Which empty orbitals to use in a restricted T2′ condition

Example 1: the molecule FH₂OP (SMILES OPF) with its P–F bond stretched to 2.85 Å, in 3-21G

The molecule FH₂OP (SMILES OPF), with its P–F bond stretched from 1.64 to 2.85 Å. Its nuclei are fixed at these points, in Å:
O −0.111 −0.238 −1.467
P 0.153 0.765 −0.22
F −0.096 −1.125 1.899
H4 0.673 −0.57 −1.907
H5 −1.21 1.117 −0.141
We keep 20 electrons in 28 localized RHF/3-21G orbitals, and freeze 14 core electrons. Filled in Hartree–Fock: 1 = sp(O), 2 = p(O), 3 = σ(O–P), 4 = σ(O–H4), 5 = sp(P), 6 = σ(P–F), 7 = σ(P–H5), 8 = s(F), 9 = p(F), 10 = p′(F). Empty: 11 = σ*(O–P), 12 = σ*(O–H4), 13 = σ*(P–F), 14 = σ*(P–H5). Outer (empty, and beyond the valence shells): 15–18 = s, px, py, pz on O; 19–22 = s, px, py, pz on P; 23–26 = s, px, py, pz on F; 27 = s on H4; 28 = s on H5.

H is the Hamiltonian in these orbitals, defined by its integrals rounded to doubles, and E₀ is its lowest singlet energy, in this finite basis and not the continuum. Energies are in millihartree, measured from the Hartree–Fock energy, rounded to −513.32760 hartree. Hartree–Fock means the solution that our iterations reach, which need not be the lowest. Bounds are proved, rounding errors included, and other numbers are only computed. The bounds are rounded outwards, and the windows between them come from the printed numbers. A solve can stop short of its optimum, usually by under 0.1 millihartree, so two solves of the same program can differ slightly.

A lower bound L comes from a semidefinite program that writes H − L as a sum of squares, plus terms that vanish at this electron number and spin. The P, Q and G conditions supply the squares O†O in which O is a sum of terms a_p a_q (P), of terms a†_p a†_q (Q), or of terms a†_p a_q and a constant (G). The T2′ condition supplies (C + u)†(C + u) + (C + v)(C + v)†, whose three-body parts cancel. Here C is a sum of cubic terms a†_p a_q a_r, and u and v are sums of single annihilators. We use the doublet part of T2′, in which C has spin ½ and is a sum of terms E_pq a_r, where E_pq = a†_p↑ a_q↑ + a†_p↓ a_q↓. The dual program minimizes the energy over one- and two-electron density matrices that give the vanishing terms a zero mean and no allowed square a negative one. No real state need have these relaxed density matrices. A square's mean is a quadratic form in its coefficients, so each condition says that this form's matrix has no negative eigenvalue. To write it, we normal-order the terms with respect to Hartree–Fock, and count distinct products of spin-orbital operators as orthonormal.

An upper bound comes from a trial state, for which we try two or more choices of orbitals and starting point, suggested by a rough solve with T2′, and keep the most promising. Apart from the bound, we compute the state's second-order perturbation correction, from a random sample of its terms if there are too many to sum.

A selected-CI trial state of about 1 million determinants in localized orbitals gives E₀ ≤ −373.5, and second-order perturbation theory would lower its energy by 4.6. P, Q and G give E₀ ≥ −459.4, so the window between the bounds is 85.9 wide.

The whole T2′ matrix has rows for 28³ = 21952 index triples pqr. To keep it small, we allow only the triples with all three indices among the 10 occupied orbitals and k of the 18 empty ones, with any u and v. Rotating the empty orbitals among themselves changes neither E₀ nor the bound from P, Q and G, but it does change this restricted bound. So we compare several ways to choose and order them. For each we list the first few by their main components, with their Fock energies and their occupations in the trial state, which has 0.630 electrons in all the empty orbitals. Then for each k we give the share of those electrons that the k orbitals hold, from their unrounded occupations, and the lowest and fifth-lowest eigenvalues of the restricted matrix at the relaxed density matrices of P, Q and G. These are in thousandths. A negative eigenvalue is a violation, and any above −0.05 is shown as 0.

Canonical orbitals diagonalize the spin-averaged Fock matrix, lowest first.
number | main components | Fock energy | occupation
1 | 0.99 σ*(P–F) | −31 | 0.446
2 | 0.77 σ*(O–P) + 0.48 σ*(P–H5) | 103 | 0.031
3 | 0.74 σ*(P–H5) − 0.43 σ*(O–H4) − 0.34 σ*(O–P) | 206 | 0.024
4 | 0.71 σ*(O–H4) − 0.42 outer s(H4) − 0.39 σ*(O–P) | 274 | 0.018
5 | 0.80 outer s(P) + 0.40 outer py(P) − 0.33 outer px(P) | 514 | 0.008
6 | 0.89 outer px(P) + 0.37 outer s(P) | 552 | 0.009
Restricted to the first k of these:
k | triples | share of the electrons | lowest eigenvalue | fifth | E₀ ≥ | gain
2 | 1728 | 76% | −12.3 | −7.9 | −457.0 | 2.4
6 | 4096 | 85% | −21.5 | −16.8 | −445.4 | 14.0
9 | 6859 | 89% | −31.1 | −22.3 | −432.2 | 27.2
13 | 12167 | 94% | −35.5 | −27.3 | −413.9 | 45.5
14 | 13824 | 96% | −36.2 | −27.9 | −413.3 | 46.1

Localized orbitals are those listed above, valence before outer, and then by falling occupation in the trial state.
number | main components | Fock energy | occupation
1 | σ*(P–F) | −21 | 0.448
2 | σ*(O–P) | 252 | 0.036
3 | σ*(P–H5) | 324 | 0.034
4 | σ*(O–H4) | 505 | 0.023
5 | outer px(F) | 2392 | 0.010
6 | outer py(F) | 2420 | 0.009
Restricted to the first k of these:
k | triples | share of the electrons | lowest eigenvalue | fifth | E₀ ≥ | gain
2 | 1728 | 77% | −14.6 | −8.8 | −456.3 | 3.1
6 | 4096 | 89% | −23.1 | −17.5 | −445.9 | 13.5
9 | 6859 | 93% | −28.0 | −20.6 | −436.6 | 22.8
13 | 12167 | 97% | −32.5 | −25.5 | −411.9 | 47.5
14 | 13824 | 98% | −34.1 | −26.7 | −406.7 | 52.7

Relaxed natural orbitals diagonalize the relaxed density matrix of P, Q and G, most occupied first.
number | main components | Fock energy | occupation
1 | σ*(P–F) | −20 | 0.451
2 | 0.89 σ*(O–P) + 0.42 σ*(P–H5) | 230 | 0.039
3 | 0.90 σ*(P–H5) − 0.41 σ*(O–P) | 357 | 0.031
4 | 0.98 σ*(O–H4) | 577 | 0.024
5 | 0.73 outer s(P) − 0.38 outer pz(F) + 0.29 outer py(F) | 1011 | 0.013
6 | 0.66 outer px(P) + 0.49 outer px(F) + 0.30 outer px(O) | 1286 | 0.010
Restricted to the first k of these:
k | triples | share of the electrons | lowest eigenvalue | fifth | E₀ ≥ | gain
2 | 1728 | 78% | −14.5 | −9.2 | −456.4 | 3.0
6 | 4096 | 90% | −25.3 | −20.0 | −442.3 | 17.1
9 | 6859 | 95% | −31.2 | −23.0 | −433.4 | 26.0
13 | 12167 | 98% | −35.2 | −26.8 | −414.0 | 45.4
14 | 13824 | 99% | −36.5 | −27.7 | −406.9 | 52.5

Excess orbitals diagonalize the relaxed density matrix of P, Q and G minus the trial state's, largest first.
number | main components | Fock energy | occupation
1 | 0.99 σ*(P–F) | −17 | 0.441
2 | 0.91 σ*(O–P) + 0.28 σ*(O–H4) + 0.27 σ*(P–H5) | 164 | 0.035
3 | 0.93 σ*(P–H5) − 0.27 σ*(O–P) | 283 | 0.030
4 | 0.88 σ*(O–H4) − 0.28 σ*(O–P) − 0.25 outer s(P) | 410 | 0.022
5 | 0.67 outer s(P) − 0.43 outer pz(P) − 0.32 outer px(P) | 737 | 0.011
6 | 0.80 outer px(P) + 0.35 outer s(P) + 0.26 outer px(F) | 742 | 0.011
Restricted to the first k of these:
k | triples | share of the electrons | lowest eigenvalue | fifth | E₀ ≥ | gain
2 | 1728 | 76% | −13.7 | −8.0 | −456.5 | 2.9
6 | 4096 | 87% | −25.2 | −20.3 | −442.0 | 17.4
9 | 6859 | 92% | −31.1 | −23.1 | −433.7 | 25.7
13 | 12167 | 96% | −34.8 | −26.5 | −420.3 | 39.1
14 | 13824 | 97% | −35.8 | −27.5 | −413.3 | 46.1

All triples give E₀ ≥ −385.0, a window of 11.5, which is a gain of 74.4. As shares of that gain:
k | share of the triples | best orbitals | worst
2 | 7.9% | localized, 4.2% | canonical, 3.2%
6 | 19% | excess, 23% | localized, 18%
9 | 31% | canonical, 37% | localized, 31%
13 | 55% | localized, 64% | excess, 53%
14 | 63% | localized, 71% | canonical and excess, 62%

Example 2: NaP at 4.75 Å (singlet), in cc-pVDZ

The definitions and methods carry over from above, with every symbol now referring to this example.

NaP, with its nuclei 4.75 Å apart along z. We keep 6 electrons in 26 localized RHF/cc-pVDZ orbitals, and freeze 20 core electrons. Filled in Hartree–Fock: 1 = σ(Na–P), 2 = s(P), 3 = px(P). Empty: 4 = sp(Na), 5 = py(Na), 6 = px(Na), 7 = σ*(Na–P), 8 = py(P). Outer (empty, and beyond the valence shells): 9–17 = s, px, py, pz, dxy, dyz, dz², dxz, dx²−y² on Na; 18–26 = s, px, py, pz, dxy, dyz, dz², dxz, dx²−y² on P.

Energies are in millihartree, measured from the Hartree–Fock energy, rounded to −502.42531 hartree.

A selected-CI trial state of about 100,000 determinants in natural orbitals gives E₀ ≤ −159.8, and second-order perturbation theory would lower its energy by less than 0.01. P, Q and G give E₀ ≥ −206.6, so the window between the bounds is 46.8 wide.

The whole T2′ matrix has rows for 26³ = 17576 index triples pqr. To keep it small, we allow only the triples with all three indices among the 3 occupied orbitals and k of the 23 empty ones, with any u and v. Rotating the empty orbitals among themselves changes neither E₀ nor the bound from P, Q and G, but it does change this restricted bound. So we compare several ways to choose and order them. For each we list the first few by their main components, with their Fock energies and their occupations in the trial state, which has 1.680 electrons in all the empty orbitals.

Canonical orbitals diagonalize the spin-averaged Fock matrix, lowest first.
number | main components | Fock energy | occupation
1 | 0.73 sp(Na) + 0.67 σ*(Na–P) | −45 | 0.471
2 | 0.95 py(Na) + 0.26 outer py(Na) | 11 | 0.037
3 | 0.96 px(Na) + 0.26 outer px(Na) | 15 | 0.002
4 | 0.68 σ*(Na–P) − 0.57 sp(Na) + 0.35 outer pz(Na) | 37 | 0.098
5 | 0.97 py(P) | 76 | 0.922
6 | 0.86 outer s(Na) − 0.33 outer pz(Na) − 0.32 sp(Na) | 94 | 0.007
7 | 0.96 outer py(Na) | 122 | 0.012
Restricted to the first k of these:
k | triples | share of the electrons | lowest eigenvalue | fifth | E₀ ≥ | gain
4 | 343 | 36% | −12.3 | 0 | −206.4 | 0.2
7 | 1000 | 92% | −12.7 | 0 | −206.4 | 0.2
11 | 2744 | 93% | −17.1 | −0.4 | −206.4 | 0.2
16 | 6859 | 95% | −19.4 | −4.1 | −205.3 | 1.3
20 | 12167 | 98% | −29.1 | −11.3 | −192.8 | 13.8

Localized orbitals are those listed above, valence before outer, and then by falling occupation in the trial state.
number | main components | Fock energy | occupation
1 | py(P) | 93 | 0.985
2 | σ*(Na–P) | 14 | 0.489
3 | sp(Na) | 5 | 0.104
4 | py(Na) | 22 | 0.004
5 | px(Na) | 24 | 0.002
6 | outer dx²−y²(P) | 786 | 0.021
7 | outer dz²(P) | 794 | 0.013
Restricted to the first k of these:
k | triples | share of the electrons | lowest eigenvalue | fifth | E₀ ≥ | gain
4 | 343 | 94% | −18.4 | −2.2 | −206.0 | 0.6
7 | 1000 | 96% | −23.1 | −7.8 | −201.1 | 5.5
11 | 2744 | 99% | −45.1 | −13.8 | −184.4 | 22.2
16 | 6859 | 100% | −62.8 | −21.6 | −166.2 | 40.4
20 | 12167 | 100% | −63.1 | −21.7 | −165.6 | 41.0

Bare-core orbitals diagonalize the one-electron Hamiltonian in the field of just the nuclei and any frozen core, lowest first.
number | main components | Fock energy | occupation
1 | 0.94 py(P) − 0.33 outer py(P) | 221 | 0.860
2 | 0.64 outer pz(P) − 0.63 σ*(Na–P) − 0.27 outer dz²(P) | 473 | 0.179
3 | outer dxz(P) | 797 | 0.011
4 | outer dyz(P) | 781 | 0.011
5 | 0.74 outer dz²(P) − 0.65 outer dx²−y²(P) | 787 | 0.020
6 | outer dxy(P) | 786 | 0.006
7 | 0.76 outer dx²−y²(P) + 0.62 outer dz²(P) | 771 | 0.022
Restricted to the first k of these:
k | triples | share of the electrons | lowest eigenvalue | fifth | E₀ ≥ | gain
4 | 343 | 63% | −11.9 | −3.2 | −203.2 | 3.4
7 | 1000 | 66% | −37.2 | −9.6 | −184.1 | 22.5
11 | 2744 | 92% | −52.8 | −15.4 | −168.2 | 38.4
16 | 6859 | 100% | −62.1 | −21.5 | −165.8 | 40.8
20 | 12167 | 100% | −62.1 | −21.5 | −165.8 | 40.8

MP2 natural orbitals diagonalize the density matrix of MP2's double excitations, most occupied first.
number | main components | Fock energy | occupation
1 | 0.96 σ*(Na–P) | 21 | 0.546
2 | 0.98 py(P) | 144 | 0.947
3 | 0.80 outer px(P) − 0.43 outer dxz(P) + 0.38 px(Na) | 611 | 0.010
4 | 0.84 outer dz²(P) − 0.50 outer dx²−y²(P) | 762 | 0.017
5 | 0.90 outer dxz(P) + 0.43 outer px(P) | 773 | 0.010
6 | outer dxy(P) | 786 | 0.006
7 | 0.99 outer dyz(P) | 761 | 0.014
Restricted to the first k of these:
k | triples | share of the electrons | lowest eigenvalue | fifth | E₀ ≥ | gain
4 | 343 | 91% | −10.6 | −4.0 | −204.2 | 2.4
7 | 1000 | 92% | −37.9 | −9.9 | −188.3 | 18.3
11 | 2744 | 97% | −58.5 | −16.4 | −170.7 | 35.9
16 | 6859 | 100% | −62.8 | −21.6 | −165.7 | 40.9
20 | 12167 | 100% | −62.9 | −21.6 | −165.6 | 41.0

All triples give E₀ ≥ −165.4, a window of 5.6, which is a gain of 41.2. As shares of that gain:
k | share of the triples | best orbitals | worst
4 | 2.0% | bare-core, 8.3% | canonical, 0.5%
7 | 5.7% | bare-core, 55% | canonical, 0.5%
11 | 16% | bare-core, 93% | canonical, 0.5%
16 | 39% | MP2 natural, 99% | canonical, 3.2%
20 | 69% | localized and MP2 natural, 100% | canonical, 33%

Example 3: the nitrite ion with its O1–N and N–O3 bonds stretched to 1.95 Å, in cc-pVDZ

The definitions and methods carry over from above, with every symbol now referring to this example.

The nitrite ion (NO₂⁻, SMILES O=N[O-], with its heavy atoms numbered from the left), with its O1–N and N–O3 bonds stretched from 1.27 to 1.95 Å. Its nuclei are fixed at these points, in Å:
O1 0 −1.665 0.309
N 0 0 −0.706
O3 0 1.665 0.309
We keep 18 electrons in 39 localized RHF/cc-pVDZ orbitals, and freeze 6 core electrons. Filled in Hartree–Fock: 1 = s(O1), 2 = p(O1), 3 = px(O1), 4 = σ(O1–N–O3), 5 = s(N), 6 = pz(N), 7 = s(O3), 8 = p(O3), 9 = px(O3). Empty: 10 = σ*(O1–N), 11 = px(N), 12 = σ*(N–O3). Outer (empty, and beyond the valence shells): 13–21 = s, px, py, pz, dxy, dyz, dz², dxz, dx²−y² on O1; 22–30 = s, px, py, pz, dxy, dyz, dz², dxz, dx²−y² on N; 31–39 = s, px, py, pz, dxy, dyz, dz², dxz, dx²−y² on O3.

Energies are in millihartree, measured from the Hartree–Fock energy, rounded to −203.72083 hartree.

A selected-CI trial state of about 1 million determinants in natural orbitals gives E₀ ≤ −626.9, and second-order perturbation theory would lower its energy by 52.0. P, Q and G give E₀ ≥ −907.4, so the window between the bounds is 280.5 wide.

The whole T2′ matrix has rows for 39³ = 59319 index triples pqr. To keep it small, we allow only the triples with all three indices among the 9 occupied orbitals and k of the 30 empty ones, with any u and v. Rotating the empty orbitals among themselves changes neither E₀ nor the bound from P, Q and G, but it does change this restricted bound. So we compare several ways to choose and order them. For each we list the first few by their main components, with their Fock energies and their occupations in the trial state, which has 1.929 electrons in all the empty orbitals.

Canonical orbitals diagonalize the spin-averaged Fock matrix, lowest first.
number | main components | Fock energy | occupation
1 | 0.98 px(N) | 284 | 0.949
2 | 0.70 σ*(O1–N) − 0.70 σ*(N–O3) | 336 | 0.493
3 | 0.70 σ*(N–O3) + 0.70 σ*(O1–N) | 387 | 0.307
4 | 0.86 outer pz(N) − 0.39 outer s(N) | 1179 | 0.011
5 | 0.92 outer px(N) | 1210 | 0.025
6 | 0.85 outer py(N) + 0.25 outer py(O1) + 0.25 outer py(O3) | 1274 | 0.009
7 | 0.77 outer s(N) + 0.28 outer pz(O1) + 0.28 outer pz(O3) | 1371 | 0.010
8 | 0.70 outer px(O1) − 0.70 outer px(O3) | 1430 | 0.011
9 | 0.41 outer py(O1) − 0.41 outer py(O3) + 0.39 outer pz(O1) | 1472 | 0.011
10 | 0.64 outer pz(O3) − 0.64 outer pz(O1) | 1491 | 0.012
Restricted to the first k of these:
k | triples | share of the electrons | lowest eigenvalue | fifth | E₀ ≥ | gain
6 | 3375 | 93% | −88.9 | −61.7 | −886.9 | 20.5
11 | 8000 | 96% | −96.2 | −68.0 | −872.8 | 34.6
16 | 15625 | 98% | −104.8 | −76.4 | −839.1 | 68.3
19 | 21952 | 99% | −107.6 | −78.0 | −813.7 | 93.7
26 | 42875 | 100% | −110.1 | −80.5 | −768.6 | 138.8

Exchange orbitals diagonalize the exchange operator of the occupied orbitals that aren't frozen, largest first.
number | main components | Fock energy | occupation
1 | 0.68 σ*(N–O3) − 0.68 σ*(O1–N) | 501 | 0.469
2 | 0.69 σ*(O1–N) + 0.69 σ*(N–O3) | 543 | 0.297
3 | 0.47 outer dz²(O3) − 0.47 outer dz²(O1) − 0.43 outer dx²−y²(O3) | 3226 | 0.003
4 | 0.47 outer dz²(O1) + 0.47 outer dz²(O3) − 0.43 outer dx²−y²(O1) | 3227 | 0.003
5 | 0.62 outer dxz(O3) − 0.62 outer dxz(O1) − 0.35 outer dxy(O3) | 3227 | 0.003
6 | 0.62 outer dxz(O1) + 0.62 outer dxz(O3) + 0.35 outer dxy(O1) | 3227 | 0.003
7 | 0.70 px(N) + 0.46 outer px(O1) + 0.46 outer px(O3) | 1078 | 0.501
8 | 0.50 outer dz²(N) + 0.35 outer pz(O1) + 0.35 outer pz(O3) | 2045 | 0.009
9 | 0.61 outer dyz(N) + 0.33 outer s(O3) − 0.33 outer s(O1) | 2203 | 0.007
10 | 0.52 outer dxy(O3) + 0.52 outer dxy(O1) + 0.36 outer px(O1) | 2687 | 0.005
Restricted to the first k of these:
k | triples | share of the electrons | lowest eigenvalue | fifth | E₀ ≥ | gain
6 | 3375 | 40% | −44.5 | −26.9 | −897.8 | 9.6
11 | 8000 | 68% | −58.3 | −31.6 | −880.3 | 27.1
16 | 15625 | 71% | −64.1 | −34.4 | −852.2 | 55.2
19 | 21952 | 72% | −66.9 | −35.9 | −833.3 | 74.1
26 | 42875 | 93% | −94.1 | −69.9 | −757.8 | 149.6

MP2 natural orbitals diagonalize the density matrix of MP2's double excitations, most occupied first.
number | main components | Fock energy | occupation
1 | 0.70 σ*(N–O3) + 0.70 σ*(O1–N) | 460 | 0.301
2 | 0.69 σ*(O1–N) − 0.69 σ*(N–O3) | 423 | 0.475
3 | 0.87 px(N) + 0.35 outer px(O1) + 0.35 outer px(O3) | 578 | 0.754
4 | 0.54 outer pz(O3) + 0.54 outer pz(O1) + 0.40 outer pz(N) | 1324 | 0.020
5 | 0.60 outer pz(O1) − 0.60 outer pz(O3) + 0.34 outer py(O1) | 1436 | 0.014
6 | 0.70 outer px(O3) − 0.70 outer px(O1) | 1433 | 0.011
7 | 0.63 outer s(N) − 0.56 outer pz(N) + 0.26 outer s(O3) | 1332 | 0.010
8 | 0.59 outer px(O1) + 0.59 outer px(O3) − 0.50 px(N) | 1173 | 0.214
9 | 0.54 outer pz(N) + 0.53 outer s(O3) + 0.53 outer s(O1) | 1523 | 0.026
10 | 0.66 outer s(O1) − 0.66 outer s(O3) | 1684 | 0.011
Restricted to the first k of these:
k | triples | share of the electrons | lowest eigenvalue | fifth | E₀ ≥ | gain
6 | 3375 | 82% | −70.5 | −45.1 | −894.1 | 13.3
11 | 8000 | 96% | −94.4 | −67.9 | −872.2 | 35.2
16 | 15625 | 97% | −102.4 | −74.1 | −845.4 | 62.0
19 | 21952 | 98% | −103.2 | −74.9 | −833.6 | 73.8
26 | 42875 | 99% | −107.5 | −79.0 | −755.2 | 152.2

The trial state's natural orbitals diagonalize its density matrix, most occupied first.
number | main components | Fock energy | occupation
1 | px(N) | 302 | 0.967
2 | 0.71 σ*(N–O3) − 0.71 σ*(O1–N) | 365 | 0.505
3 | 0.71 σ*(O1–N) + 0.70 σ*(N–O3) | 427 | 0.318
4 | 0.60 outer pz(O1) + 0.59 outer pz(O3) + 0.32 outer pz(N) | 1350 | 0.015
5 | 0.60 outer pz(O3) − 0.59 outer pz(O1) − 0.35 outer py(O3) | 1434 | 0.014
6 | 0.65 outer px(N) + 0.54 outer px(O1) + 0.53 outer px(O3) | 1277 | 0.012
7 | 0.70 outer px(O3) − 0.69 outer px(O1) | 1432 | 0.011
8 | 0.69 outer s(N) + 0.50 outer s(O1) + 0.48 outer s(O3) | 1447 | 0.009
9 | 0.60 outer s(O3) − 0.59 outer s(O1) + 0.49 outer py(N) | 1605 | 0.008
10 | 0.80 outer pz(N) − 0.33 outer pz(O3) − 0.31 outer pz(O1) | 1417 | 0.007
Restricted to the first k of these:
k | triples | share of the electrons | lowest eigenvalue | fifth | E₀ ≥ | gain
6 | 3375 | 95% | −92.4 | −65.6 | −887.4 | 20.0
11 | 8000 | 97% | −100.2 | −72.2 | −870.0 | 37.4
16 | 15625 | 98% | −104.9 | −76.2 | −840.0 | 67.4
19 | 21952 | 99% | −107.4 | −78.1 | −821.9 | 85.5
26 | 42875 | 100% | −110.1 | −81.1 | −760.0 | 147.4

Excess orbitals diagonalize the relaxed density matrix of P, Q and G minus the trial state's, largest first.
number | main components | Fock energy | occupation
1 | 0.71 σ*(O1–N) − 0.71 σ*(N–O3) | 357 | 0.505
2 | 0.71 σ*(N–O3) + 0.71 σ*(O1–N) | 413 | 0.317
3 | px(N) | 343 | 0.945
4 | 0.65 outer s(N) + 0.46 outer s(O3) + 0.44 outer s(O1) | 1481 | 0.009
5 | 0.66 outer px(O3) + 0.62 outer px(O1) + 0.40 outer px(N) | 1333 | 0.031
6 | 0.55 outer pz(O3) + 0.53 outer pz(O1) + 0.49 outer pz(N) | 1326 | 0.015
7 | 0.69 outer px(O1) − 0.66 outer px(O3) − 0.30 outer dxy(N) | 1450 | 0.011
8 | 0.62 outer py(N) + 0.49 outer s(O3) − 0.48 outer s(O1) | 1425 | 0.009
9 | 0.68 outer py(O3) − 0.47 outer dyz(N) + 0.47 outer py(O1) | 1663 | 0.008
10 | 0.67 outer py(O1) − 0.44 outer py(O3) − 0.38 outer s(O3) | 1535 | 0.007
Restricted to the first k of these:
k | triples | share of the electrons | lowest eigenvalue | fifth | E₀ ≥ | gain
6 | 3375 | 94% | −92.3 | −65.8 | −886.5 | 20.9
11 | 8000 | 97% | −100.8 | −72.7 | −869.0 | 38.4
16 | 15625 | 98% | −105.8 | −76.0 | −843.7 | 63.7
19 | 21952 | 98% | −107.4 | −78.3 | −823.6 | 83.8
26 | 42875 | 100% | −110.5 | −81.2 | −759.6 | 147.8

All triples give E₀ ≥ −718.0, a window of 91.1, which is a gain of 189.4. As shares of that gain:
k | share of the triples | best orbitals | worst
6 | 5.7% | excess, 11% | exchange, 5.1%
11 | 13% | excess, 20% | exchange, 14%
16 | 26% | canonical, 36% | exchange, 29%
19 | 37% | canonical, 49% | MP2 natural, 39%
26 | 72% | MP2 natural, 80% | canonical, 73%